Testing the harmonic approximation for a quadratic-plus-quartic potential in three dimensions

(a) A particle in three dimensions has H = −∇² + V with V = 4r⁴ + r² (ħ²/2m = 1). E₀ is its lowest energy. Let C be the estimate of E₀ from the harmonic approximation at the minimum of V. Prove or refute the claim E₀ ≥ C.
(b) E₀ is its lowest energy with angular momentum ℓ = 1. The rest is as in (a).
(c) E₀ is its lowest energy with angular momentum ℓ = 3. The rest is as in (a).

Bounds are rounded outwards (lower ones down, upper ones up). Gaps and percentages come from the rounded numbers as printed.

(a) The ground state has no node, so work among radial states. Here ∇²ψ = ψ″ + 2ψ′/r, with weight r².

V is least at r = 0, where V ≈ r², a 3-dimensional oscillator. So C = 3.

For real W(r), integrating ‖ψ′ + Wψ‖² by parts gives H = A†A + U, with A = d/dr + W and U = V + div W − W², where div W = W′ + 2W/r (it is enough to treat ψ that vanish near r = 0). As A†A ≥ 0, E₀ ≥ inf U, and a number lies under U if the difference can be written with no negative term. With W = ar, U = 4r⁴ + (1 − a²)r² + 3a, and inf U is largest near a = 2.43. For W = 2r,
  div W = 6 and W² = 4r²
  U = 4r⁴ − 3r² + 6
  U − 27/5 = 4r⁴ − 3r² + 3/5 = 4(r² − 3/8)² + 3/80 ≥ 0
so E₀ ≥ 27/5 = 5.4. That exceeds C, so the claim is true here.

Upper bound. The mean energy of any trial state is at least E₀. The state ψ = e^(−ar²/2) has ⟨rⁿ⁺²⟩/⟨rⁿ⟩ = (n + 3)/(2a), and kinetic energy 3a/2. So ⟨H⟩ = 3a/2 + 15/a² + 3/(2a), which has a minimum near a = 2.84, and a = 3 gives E₀ ≤ 9/2 + 5/3 + 1/2 = 20/3 < 6.6667.

A more flexible state does better. Take ψ = (1 + r²)φ with φ = e^(−2r²), so that ψ′/φ = −4r³ − 2r. Averaging over the normalized φ², ⟨rⁿ⁺²⟩/⟨rⁿ⟩ = (n + 3)/8, so ⟨r²⟩ = 3/8, ⟨r⁴⟩ = 15/64, ⟨r⁶⟩ = 105/512 and ⟨r⁸⟩ = 945/4096. Then
  norm = ⟨r⁴ + 2r² + 1⟩ = 15/64 + 3/4 + 1 = 127/64
  kinetic = ⟨16r⁶ + 16r⁴ + 4r²⟩ = 105/32 + 15/4 + 3/2 = 273/32
  potential = ⟨4r⁸ + 9r⁶ + 6r⁴ + r²⟩ = 945/1024 + 945/512 + 45/32 + 3/8 = 4659/1024
and E₀ ≤ (273/32 + 4659/1024)/(127/64) = 13395/2032 < 6.5921.

So 5.4000 ≤ E₀ ≤ 6.5921, a gap of 18% of the zero-point energy. Numerically (uncertified) E₀ ≈ 6.58574. On the same scale the lower bound misses it by 18%, and the upper bounds 6.6667 and 6.5921 by 1.2% and 0.097%. C = 3 lies below the numerical E₀ by 54% of that scale.

(b) Writing ψ = rYf(r), with Y a spherical harmonic, makes f a radial function in 5 dimensions, with ∇²f = f″ + 4f′/r and weight r⁴.

V is least at r = 0, where V ≈ r², a 5-dimensional oscillator. So C = 5.

For real W(r), integrating ‖f′ + Wf‖² by parts gives H = A†A + U, with A = d/dr + W and U = V + div W − W², where div W = W′ + 4W/r (it is enough to treat f that vanish near r = 0). With W = ar, U = 4r⁴ + (1 − a²)r² + 5a, and inf U is largest near a = 2.84. For W = 3r,
  div W = 15 and W² = 9r²
  U = 4r⁴ − 8r² + 15
  U − 11 = 4r⁴ − 8r² + 4 = 4(r² − 1)² ≥ 0
so E₀ ≥ 11. That exceeds C, so the claim is true here.

Upper bound. The state f = e^(−ar²/2) has ⟨rⁿ⁺²⟩/⟨rⁿ⟩ = (n + 5)/(2a), and kinetic energy 5a/2. So ⟨H⟩ = 5a/2 + 35/a² + 5/(2a), which has a minimum near a = 3.15, and a = 3 gives E₀ ≤ 15/2 + 35/9 + 5/6 = 110/9 < 12.223.

A more flexible state does better. Take f = (1 + 4r²/5)φ with φ = e^(−2r²), so that f′/φ = −16r³/5 − 12r/5. Averaging over the normalized φ², ⟨rⁿ⁺²⟩/⟨rⁿ⟩ = (n + 5)/8, so ⟨r²⟩ = 5/8, ⟨r⁴⟩ = 35/64, ⟨r⁶⟩ = 315/512 and ⟨r⁸⟩ = 3465/4096. Then
  norm = ⟨16r⁴/25 + 8r²/5 + 1⟩ = 7/20 + 1 + 1 = 47/20
  kinetic = ⟨256r⁶/25 + 384r⁴/25 + 144r²/25⟩ = 63/10 + 42/5 + 18/5 = 183/10
  potential = ⟨64r⁸/25 + 176r⁶/25 + 28r⁴/5 + r²⟩ = 693/320 + 693/160 + 49/16 + 5/8 = 3259/320
and E₀ ≤ (183/10 + 3259/320)/(47/20) = 9115/752 < 12.122.

So 11.000 ≤ E₀ ≤ 12.122, a gap of 9.3% of the height above the bottom of the well. Numerically (uncertified) E₀ ≈ 12.1079. On the same scale the lower bound misses it by 9.2%, and the upper bounds 12.223 and 12.122 by 0.95% and 0.12%. C = 5 lies below the numerical E₀ by 59% of that scale.

(c) Writing ψ = r³Yf(r), with Y a spherical harmonic, makes f a radial function in 9 dimensions, with ∇²f = f″ + 8f′/r and weight r⁸.

V is least at r = 0, where V ≈ r², a 9-dimensional oscillator. So C = 9.

For real W(r), integrating ‖f′ + Wf‖² by parts gives H = A†A + U, with A = d/dr + W and U = V + div W − W², where div W = W′ + 8W/r (it is enough to treat f that vanish near r = 0). With W = ar, U = 4r⁴ + (1 − a²)r² + 9a, and inf U is largest near a = 3.40. For W = 3r,
  div W = 27 and W² = 9r²
  U = 4r⁴ − 8r² + 27
  U − 23 = 4r⁴ − 8r² + 4 = 4(r² − 1)² ≥ 0
so E₀ ≥ 23. That exceeds C, so the claim is true here.

Upper bound. The state f = e^(−ar²/2) has ⟨rⁿ⁺²⟩/⟨rⁿ⟩ = (n + 9)/(2a), and kinetic energy 9a/2. So ⟨H⟩ = 9a/2 + 99/a² + 9/(2a), which has a minimum near a = 3.62, and a = 7/2 gives E₀ ≤ 63/4 + 396/49 + 9/7 = 4923/196 < 25.118.

A more flexible state does better. Take f = (1 + r²)φ with φ = e^(−9r²/4), so that f′/φ = −9r³/2 − 5r/2. Averaging over the normalized φ², ⟨rⁿ⁺²⟩/⟨rⁿ⟩ = (n + 9)/9, so ⟨r²⟩ = 1, ⟨r⁴⟩ = 11/9, ⟨r⁶⟩ = 143/81 and ⟨r⁸⟩ = 715/243. Then
  norm = ⟨r⁴ + 2r² + 1⟩ = 11/9 + 2 + 1 = 38/9
  kinetic = ⟨81r⁶/4 + 45r⁴/2 + 25r²/4⟩ = 143/4 + 55/2 + 25/4 = 139/2
  potential = ⟨4r⁸ + 9r⁶ + 6r⁴ + r²⟩ = 2860/243 + 143/9 + 22/3 + 1 = 8746/243
and E₀ ≤ (139/2 + 8746/243)/(38/9) = 51269/2052 < 24.985.

So 23.000 ≤ E₀ ≤ 24.985, a gap of 8.0% of the height above the bottom of the well. Numerically (uncertified) E₀ ≈ 24.9630. On the same scale the lower bound misses it by 7.9%, and the upper bounds 25.118 and 24.985 by 0.62% and 0.088%. C = 9 lies below the numerical E₀ by 64% of that scale.